Closed-walk bounds for the Kitaev model on a three-coordinated hexagonal net, K = (3, 2, 2)

Spins 1/2, with their three Pauli matrices Γ, sit on an infinite three-coordinated hexagonal net. Its 3D cell has twelve sites (A1 to A12), and A11(0,1,0) is A11 shifted by (0,1,0) cells. Each cell's 18 bonds form three symmetry classes:
class 1, K₁ = 3: A1–A8, A2–A3, A4–A7, A5–A12, A6–A9, A10–A11(0,1,0) (making dimers)
class 2, K₂ = 2: A1–A2, A3–A8(−1,0,0), A4–A5, A6–A10, A7–A12(1,1,0), A9–A11 (making dimers)
class 3, K₃ = 2: A1–A11(−1,−1,−1), A2–A7(0,−2,0), A3–A4, A5–A6, A8–A10(1,0,−1), A9–A12(2,0,0) (making dimers)
A site uses a different Γ for each of its bonds in H = Σ K ΓᵢΓⱼ. Bound the ground-state energy per site, e, without assuming a flux sector.

Bounds are rounded outwards (lower ones down, upper ones up). Gaps come from the printed bounds.

Kitaev's mapping turns H into free Majorana fermions with conserved bond signs uᵢⱼ = −uⱼᵢ = ±1. For the best signs, e = −⟨|ε|⟩/2, averaged over the eigenvalues ε of Mᵢⱼ = iKuᵢⱼ. Row sums show |ε| ≤ 7. The moments μₙ = ⟨εⁿ⟩ count closed walks, and odd loops cancel against their reverses. Let w₁, w₂, w₃, w₄ be the mean product of iu around these loops, from −1 (π flux) to 1:
w₁: A2–A3–A4–A5–A6–A9–A12(2,0,0)–A7(1,−1,0)–A4(1,−1,0)–A5(1,−1,0)–A12(1,−1,0)–A7(0,−2,0), six dodecagons a cell
w₂: A1–A2–A3–A4–A7–A2(0,2,0)–A1(0,2,0)–A8(0,2,0)–A3(1,2,0)–A2(1,2,0)–A7(1,0,0)–A4(1,0,0)–A3(1,0,0)–A8, six 14-site loops a cell
w₃: A1–A2–A3–A4–A5–A6–A10–A11(0,1,0)–A9(0,1,0)–A12(2,1,0)–A7(1,0,0)–A4(1,0,0)–A3(1,0,0)–A8, twelve 14-site loops a cell
w₄: A1–A2–A7(0,−2,0)–A12(1,−1,0)–A9(−1,−1,0)–A11(−1,−1,0)–A1(0,0,1)–A8(0,0,1)–A10(1,0,0)–A6(1,0,0)–A5(1,0,0)–A4(1,0,0)–A3(1,0,0)–A8, six 14-site loops a cell
With ΣK² = 17 at A1,
  μ₂ = 17
  μ₄ = 465
  μ₆ = 14753
  μ₈ = 503713
  μ₁₀ = 17979057
  μ₁₂ = 661277553 + 248832w₁
  μ₁₄ = 24857364801 + 39481344w₁ + 2612736w₂ + 2322432w₃ + 516096w₄
  μ₁₆ = 950010613569 + 3802152960w₁ + 453869568w₂ + 429981696w₃ + 101449728w₄ + 83607552v
where −1 ≤ v ≤ 1 averages the 42 further loops a cell that 16 steps can trace.

Cauchy–Schwarz gives e ≥ −√μ₂/2 ≥ −2.0616. An even polynomial that touches t = |ε| from above at 5/2 and 6 uses more:
  314100 + 76981t² − 1592t⁴ + 16t⁶ − 294780t = (2t − 5)²(t − 6)²(349 + 68t + 4t²) ≥ 0.
Averaging gives 294780⟨|ε|⟩ ≤ 1118545 for any flux. So e ≥ −223709/117912 > −1.8973.

For a trial sector, take u = 1 along each bond as listed, but −1 on A5–A12, A6–A10 and A2–A7(0,−2,0), repeated in every cell. Then w₁ = −1/3, w₂ = 1, w₃ = −1/3 and w₄ = 1, and this sector has μ₄ = 465 and μ₆ = 14753. Hölder's inequality gives e ≤ −√(μ₂³/μ₄)/2 ≤ −1.6252, and polynomials under |ε| of degree 8, 12, 16, 20 and 32 give −1.7626, −1.8032, −1.8223, −1.8307 and −1.8403. An uncertified band sum is −1.8461.

Any even polynomial above |ε| on [0, 7] bounds e from below once every loop is given its worst flux. A linear program picks one of each degree, and Sturm's theorem checks it. The last two columns describe the uncertified optimum, and like the gap they use the loop relations.
degree | loop types | e ≥ | with loop relations | relative gap to −1.8403 | touches at t | w₁, w₂, w₃, w₄
2 | 0 | −2.0616 | −2.0616 | 12% | 4.1 | –
4 | 0 | −1.9603 | −1.9603 | 6.5% | 3.4, 7.0 | –
6 | 0 | −1.8955 | −1.8955 | 3.0% | 2.4, 5.7 | –
8 | 0 | −1.8808 | −1.8808 | 2.2% | 2.1, 5.4, 7.0 | –
10 | 0 | −1.8656 | −1.8656 | 1.4% | 1.7, 4.5, 6.2 | –
12 | 1 | −1.8616 | −1.8616 | 1.2% | 1.6, 4.2, 6.0, 7.0 | −1
14 | 4 | −1.8572 | −1.8569 | 0.90% | 1.4, 3.6, 5.3, 6.3 | −1, 1, 1, −1
16 | 11 | −1.8558 | −1.8553 | 0.82% | 1.3, 3.4, 5.0, 6.2, 7.0 | −1, 1, 1, −1
18 | 26 | −1.8544 | −1.8528 | 0.68% | 1.2, 3.0, 4.5, 5.7, 6.4 | −0.70, 1, −0.70, 1
20 | 67 | −1.8540 | −1.8520 | 0.64% | 1.1, 2.8, 4.3, 5.4, 6.3, 7.0 | −1, 1, −1, 1
Loops of types 1 and 3 merge into one of type 4, whose sign is their product. That relation requires −w₁ + w₃ + w₄ ≤ 1. Without the relations, the optimum at degree 14 has w₁ = −1, w₃ = 1 and w₄ = 1, which makes the left side 3.

The best lower bound is the table's entry for degree 20 with loop relations, from a separate polynomial that isn't printed. So −1.8520 ≤ e ≤ −1.8403. The 0.0117 between the bounds is too wide for this energy argument to fix the sign of w₁, w₂ or w₃. Only w₁, w₂ and w₃ were tested in this way.